The ground-state spin of Ni₇Cr₂ as a ring of 9 with third-neighbour bonds

Sites 1, 2, 4, 5, 6, 7, 9 are Ni²⁺ (s = 1); sites 3, 8 are Cr³⁺ (s = 3/2). H = Σ J Sᵢ·Sⱼ over 18 bonds (model values, cm⁻¹):
J = 12 on 2–3, 3–4, 7–8, 8–9
J = 8 on 1–2, 1–9, 2–8, 3–6, 3–9, 4–5, 5–6, 5–8, 6–7
J = 4 on 1–4, 1–7, 2–5, 4–7, 6–9
Without diagonalizing, which total spin from 0 to 10 has the least energy E(S)? M is the total Sᶻ.

Bounds are rounded outwards (lower ones down, upper ones up). Differences and the percentage come from the printed bounds.

Lieb–Mattis fails on the loop 1–4–7–1, with its 3 antiferromagnetic bonds. A best collinear state turns 2, 4, 5, 7, 9 down and frustrates 2–5, 3–6, 4–5, 4–7, for an energy −180 + 2×28 = −124 and |M| = 0.

S(A) sums the spins on the sites A, and a ⊗ b → c gives the sizes of two spins and of their sum. In a coupled state Sᵢ acts as gᵢS(A) (projection theorem), with g = 1 at first. Joining A to B adds the energy K times the product S(A)·S(B), where K = Σ J gᵢgⱼ over the bonds between them:
  Align S(1,3) to 5/2: g = 2/5 for s = 1 and 3/5 for s = 3/2.
  Align S(2,9) to 2: g = 1/2.
  Align S(5,7) to 2: g = 1/2.
  S(5,7) with S₆, 2 ⊗ 1 → 1: product (2 − 6 − 2)/2 = −3, K = 2×8×(1/2) = 8, energy −24; g scales by (6 − 3)/2 = 3/2 and −1/2.
  S(5,6,7) with S₈, 1 ⊗ 3/2 → 1/2: product (0.75 − 2 − 3.75)/2 = −2.5, K = 8×(3/4) + 12×(3/4) = 15, energy −37.5; g scales by (2 − 2.5)/0.75 = −2/3 and 5/3.
  S(2,9) with S(5,6,7,8), 2 ⊗ 1/2 → 3/2: product (3.75 − 6 − 0.75)/2 = −1.5, K = 4×(−1/2)×(1/2) + 8×(1/2)×(5/3) + 4×(1/3)×(1/2) + 12×(1/2)×(5/3) = 49/3, energy −24.5; g scales by (6 − 1.5)/3.75 = 6/5 and −1/5.
  S(1,3) with S(2,5…9), 5/2 ⊗ 3/2 → 1: product (2 − 8.75 − 3.75)/2 = −5.25, K = 2×8×(2/5)×(3/5) + 4×(1/10)×(2/5) + 12×(3/5)×(3/5) + 8×(−1/15)×(3/5) + 8×(3/5)×(3/5) = 10.88, energy −57.12; g scales by (8.75 − 5.25)/2 = 7/4 and −3/4.
  S(1,2,3,5…9) with S₄, 1 ⊗ 1 → 0: product (0 − 2 − 2)/2 = −2, K = 4×(7/10) + 12×(21/20) + 8×(−3/40) + 4×(−3/40) = 14.5, energy −29.
So min E ≤ −24 − 37.5 − 24.5 − 57.12 − 29 = −172.12, with S = 0. A matrix-product state certifies E(0) ≤ −187.17. Any sector with a lower bound above that is out.

Split H − 38M into solvable pieces, whose minima add up to a lower bound. M′ is a piece's own M:
  2 S₄·S₅ − 4M′ is least at 1 ⊗ 1 → 1: 2×(−1) − 4×1 = −6; likewise S₆·S₇
  2 S₅·S₆ − 4M′ is least at 1 ⊗ 1 → 1: 2×(−1) − 4×1 = −6
  8 S₃·S(2,4) − 12M′ is least at 3/2 ⊗ 2 → 1/2: 8×(−4.5) − 12×(1/2) = −42; likewise S₈·S(7,9)
  2 S₄·S(1,5) − 6M′ is least at 1 ⊗ 2 → 2: 2×(−1) − 6×2 = −14; likewise S₇·S(1,6)
  S(1,4,7)² − 4M′ is least at spin 1: 2 − 4×1 = −2
  2 S(2,5,8)² − 6M′ is least at spin 1/2: 2×0.75 − 6×(1/2) = −1.5; likewise S(3,6,9)²
  4 S(1,3)·S(2,9) − 10M′ is least at 5/2 ⊗ 2 → 3/2: 4×(−5.5) − 10×(3/2) = −37; likewise S(1,8)·S(2,9)
  3 S(3,5)·S(4,6) − 8M′ is least at 5/2 ⊗ 2 → 5/2: 3×(−3) − 8×(5/2) = −29; likewise S(5,7)·S(6,8)
  S(3,7)·S(4,6) − 2M′ is least at 5/2 ⊗ 2 → 3/2: −5.5 − 2×(3/2) = −8.5; likewise S(4,8)·S(5,7)
Bonds in several pieces get their full J: 2×4 = 8 on 1–2, 2–8; 2×2 = 4 on 1–4; 8 + 4 = 12 on 2–3; 8 + 3 + 1 = 12 on 3–4; 4 + 3 + 1 = 8 on 3–6; 3 + 2×2 + 1 = 8 on 4–5; 2 + 2×1 = 4 on 4–7; 2×3 + 2 = 8 on 5–6 (and bonds equivalent by symmetry). The pieces' fields total 2×10 + 2×6 + 4 = 36 on 1; 12 + 2×10 + 6 = 38 on 2, 9; 12 + 10 + 8 + 6 + 2 = 38 on 3, 8; 12 + 8 + 6 + 2×4 + 2×2 = 38 on 4, 7; 2×8 + 2×6 + 2×4 + 2 = 38 on 5, 6. The field missing on single spins costs at most 2×1 = 2. Subtract the squares' s(s+1) terms, 37. The sum is −2×6 − 6 − 2×42 − 2×14 − 2 − 2×1.5 − 2×37 − 2×29 − 2×8.5 − 2 − 37 = −323, so at M = S, E(S) ≥ −323 + 38S. That reaches −187.17 at S ≈ 3.57, and excludes S ≥ 4.

A moment bound minimizes ⟨H⟩ requiring only ⟨O†O⟩ ≥ 0 for spin polynomials O of a given degree (at degree 3, scalars and vectors on connected sites), and that S² acts as S(S+1) in the moments used. Optimality adds two facts about a sector's lowest state: ⟨[H, Sᵢ·Sⱼ×Sₖ]⟩ = 0, and ⟨[O, [H, O]]⟩ ≥ 0 for O = Σ c Sᵢ·Sⱼ. Certified bounds on E(S) (costs are for S = 0), with a dash where one wasn't run:
S | multiplets | degree 1 (20 moments, <0.1 s) ≥ | degree 2 (366, 0.1 s) ≥ | + optimality (366, 0.3 s) ≥ | + degree 3 (3152, 14 s) ≥ | trial ≤
0 | 316 | −266.01 | −190.11 | −189.24 | −187.21 | −187.17
1 | 841 | −260.23 | −185.03 | −184.03 | −181.64 | −180.37
2 | 1100 | −248.20 | −173.03 | – | – | –
3 | 1064 | −230.09 | −154.38 | – | – | –
The spins not listed are already excluded.

Degree 1 removes none; degree 2 removes S = 1, 2 and 3. E(0) is enclosed to 0.04 cm⁻¹ (0.021% of 187.17). So the ground state has S = 0, as the collinear state suggests. The lowest level of another spin lies between −181.64 + 187.17 = 5.53 and −180.37 + 187.21 = 6.84 cm⁻¹ higher.

Uncertified, symmetrized ⟨Sᵢ·Sⱼ⟩ at S = 0 in the last relaxation (trial state in brackets), for one bond of each symmetry class: −1.32 (−1.32) on 1–2, −0.77 (−0.77) on 1–4, −1.82 (−1.82) on 2–3, −0.18 (−0.18) on 2–5, −1.11 (−1.11) on 2–8, −2.08 (−2.08) on 3–4, −1.23 (−1.23) on 3–6, −0.91 (−0.91) on 4–5, −0.20 (−0.20) on 4–7, −1.49 (−1.49) on 5–6.